A conformal image of the disc, of degree 11 and with twofold symmetry

The region is the image of |z| < 1 under f = z + z³/4 + z⁵/10 + z⁷/14 + z⁹/18 + z¹¹/22. Bound the lowest eigenvalue λ of the continuum −∇² with a hard wall.

Bounds are rounded outwards (lower ones down, upper ones up). Gaps and percentages come from the printed bounds.

Here f′ = 1 + 3z²/4 + z⁴/2 + z⁶/2 + z⁸/2 + z¹⁰/2. As (1 − z²)f′ = 1 − z²/4 − z⁴/4 − z¹²/2 has a positive real part, f is close-to-convex and so one-to-one (Kaplan). Pulled back to the disc, with z = r exp(iθ), the problem is −∇²ψ = λ|f′|²ψ. The area is π(1 + 3/16 + 1/20 + 1/28 + 1/36 + 1/44) ≤ 1.32372π, so with j = 2.4048255…, Faber–Krahn gives λ ≥ j²/1.32372 ≥ 4.368. The trial state 1 − r² gives λ ≤ 1/(1/6 + 3/320 + 1/840 + 1/2016 + 1/3960 + 1/6864) ≤ 5.614. The torsion function solves −∇²w₁ = |f′|² term by term:

source | term of w₁ | ∫source×w₁/π
1 | (1 − r²)/4 | 0.14109
9r⁴/16 | (1 − r⁶)/64 | 0.01383
r⁸/4 | (1 − r¹⁰)/400 | 0.00252
r¹²/4 | (1 − r¹⁴)/784 | 0.00137
r¹⁶/4 | (1 − r¹⁸)/1296 | 0.00086
r²⁰/4 | (1 − r²²)/1936 | 0.00059
3r²/2 × cos 2θ | (r² − r⁴)/8 × cos 2θ | 0.01052
3r⁶/4 × cos 2θ | (r² − r⁸)/80 × cos 2θ | 0.00220
r¹⁰/2 × cos 2θ | (r² − r¹²)/280 × cos 2θ | 0.00081
r¹⁴/2 × cos 2θ | (r² − r¹⁶)/504 × cos 2θ | 0.00051
r¹⁸/2 × cos 2θ | (r² − r²⁰)/792 × cos 2θ | 0.00035
r⁴ × cos 4θ | (r⁴ − r⁶)/20 × cos 4θ | 0.00140
3r⁸/4 × cos 4θ | (r⁴ − r¹⁰)/112 × cos 4θ | 0.00058
r¹²/2 × cos 4θ | (r⁴ − r¹⁴)/360 × cos 4θ | 0.00025
r¹⁶/2 × cos 4θ | (r⁴ − r¹⁸)/616 × cos 4θ | 0.00017
r⁶ × cos 6θ | (r⁶ − r⁸)/28 × cos 6θ | 0.00054
3r¹⁰/4 × cos 6θ | (r⁶ − r¹²)/144 × cos 6θ | 0.00025
r¹⁴/2 × cos 6θ | (r⁶ − r¹⁶)/440 × cos 6θ | 0.00012
r⁸ × cos 8θ | (r⁸ − r¹⁰)/36 × cos 8θ | 0.00023
3r¹²/4 × cos 8θ | (r⁸ − r¹⁴)/176 × cos 8θ | 0.00012
r¹⁰ × cos 10θ | (r¹⁰ − r¹²)/44 × cos 10θ | 0.00009

The last column adds up to m₁ ≤ 0.17840. The disc with the same torsional rigidity πm₁ has a lower level (Kohler-Jobin), so λ ≥ j²/√(8m₁) ≥ 4.8408. Iterate −∇²wₙ₊₁ = |f′|²wₙ exactly, with mₙ = ∫|f′|²wₙ/π and m₀ = area/π. Then wₙ has the energy m₂ₙ₋₁/m₂ₙ, an upper bound, and the variance m₂ₙ₋₂/m₂ₙ − (m₂ₙ₋₁/m₂ₙ)². From below, Payne–Rayner's (∫ψ)² ≥ (4π/λ)∫ψ² gives λ²ⁿ⁺¹ ≥ 4/m₂ₙ, and Temple can use λ₂ ≥ 8.73, twice Faber–Krahn's bound (Krahn–Szegő).

n | m₂ₙ₋₁ | m₂ₙ | variance | Payne–Rayner | Temple | upper | Temple's gap/upper | time so far
1 | 0.178394 | 0.0321910 | 10.41 | 4.9900 | 2.276 | 5.542 | 59% | 7 ms
2 | 0.00602486 | 0.00113685 | 0.23 | 5.1200 | 5.232 | 5.300 | 1.3% | 40 ms
3 | 0.000215009 | 4.06934×10⁻⁵ | 0.020 | 5.1667 | 5.2778 | 5.2837 | 0.11% | 0.2 s

The best mixtures of the first two, three and four iterates put λ in [5.249, 5.288], [5.28107, 5.28181] and [5.281753, 5.281757]. Against the last upper bound, Faber–Krahn is 17% too low, and Kohler-Jobin 8.3%.